Consistent marginals for the spin-½ Heisenberg J₁–J₃ chain

Each site n ∈ ℤ has a spin Sₙ of length ½ (ħ = 1), and

H = Σₙ [Sₙ·Sₙ₊₁ + Sₙ·Sₙ₊₃].

Bound the ground-state energy per site, e, by requiring a cluster's density matrix to look translation invariant.

Gaps and percentages come from the printed, rounded numbers, unless stated otherwise.

On S₁…S₇, sharing each term equally among its copies gives

K = (1/6) (S₁·S₂ + S₂·S₃ + S₃·S₄ + S₄·S₅ + S₅·S₆ + S₆·S₇) + (1/4) (S₁·S₄ + S₂·S₅ + S₃·S₆ + S₄·S₇),

whose translates add up to H. The sectors of K begin at −0.79483 for total spin ½ (14 multiplets), −0.542 for 3/2 (14), −0.113 for 5/2 (6) and 0.5 for 7/2 (1). So e ≥ −0.7949 (bounds are verified and rounded outwards). Averaged over translations, the true state has the same reduced density matrix (marginal) on S₁…S₆ and S₂…S₇, and minimizing ⟨K⟩ under that condition raises the bound to −0.75. To see what matters, each row below requires one more operator to have the same mean on all its copies in the cluster. Each was picked for its gain and simplicity, from up to 13 tried at that step.

operator | copies' means in the previous optimal density matrix | e ≥ | part of the full gain so far | lost if only this row is dropped (from unrounded values)
Sₙ·Sₙ₊₂ | 0.211, 0.218, 0.236, 0.218, 0.211 | −0.7872 | 17% | under 0.1%
Sₙ·Sₙ₊₁ | −0.352, −0.287, −0.280, −0.280, −0.287, −0.352 | −0.7796 | 34% | 71%
Sₙ·Sₙ₊₃ | −0.42, −0.53, −0.53, −0.42 | −0.75 | 100% | 66%

The multipliers of these conditions add terms that cancel between translates. Rounded, they give the certificate

K′ = 0.5 S₃·S₄ + 0.5 S₄·S₅ + 0.5 S₁·S₄ + 0.5 S₄·S₇.

The multiplier of Sₙ·Sₙ₊₂ rounds to zero. The cluster also holds S₂ and S₆, which this operator leaves free but the sectors count. The sectors of K′ begin at −0.75 for total spin ½, −0.75 for 3/2, −0.75 for 5/2 and 0.5 for 7/2. So e ≥ −0.75.

Matrix-product states of bond dimension χ give e ≤ −0.595 (χ = 2), −0.660 (χ = 4), −0.685 (χ = 8), −0.689 (χ = 16) and −0.690 (χ = 32). The best product state found has −0.500, so the correlation energy is about 0.190. The table's three lower bounds impose no condition, equal means for the terms of H, and equal marginals. The gap from the third to −0.690 is given relative to the correlation energy.

cluster | states | no condition | terms of H | marginals | gap | time
S₁…S₄ | 16 | −1.078 | −1 | −1 | 163% | 0.3 s
S₁…S₅ | 32 | −0.885 | −0.884 | −0.884 | 102% | 0.04 s
S₁…S₆ | 64 | −0.893 | −0.884 | −0.884 | 102% | 0.05 s
S₁…S₇ | 128 | −0.7949 | −0.75 | −0.75 | 32% | 0.07 s
S₁…S₈ | 256 | −0.799 | −0.75 | −0.75 | 32% | 0.1 s
S₁…S₉ | 512 | −0.759 | −0.736 | −0.731 | 22% | 0.4 s
S₁…S₁₀ | 1024 | −0.769 | −0.733 | −0.731 | 22% | 4 s

Hence −0.731 ≤ e ≤ −0.690. The lower bound comes from the marginals on S₁…S₉, by a separate certificate that is not printed. On S₁…S₁₀, operators outside H close 5% of the gap left at −0.733.

uncertified mean | optimum on 7 spins | on 10 | trial state
Sₙ·Sₙ₊₁ | −0.375 | −0.365 | −0.364
Sₙ·Sₙ₊₃ | −0.375 | −0.365 | −0.327
Sₙ·Sₙ₊₂ | 0.250 | 0.235 | 0.230

The optimum has entropy 1.00 bits on S₁…S₇ but 1.55 on S₁…S₆, a drop that no translation-invariant state can have. On S₁…S₁₀ the drop is 1.0 bits.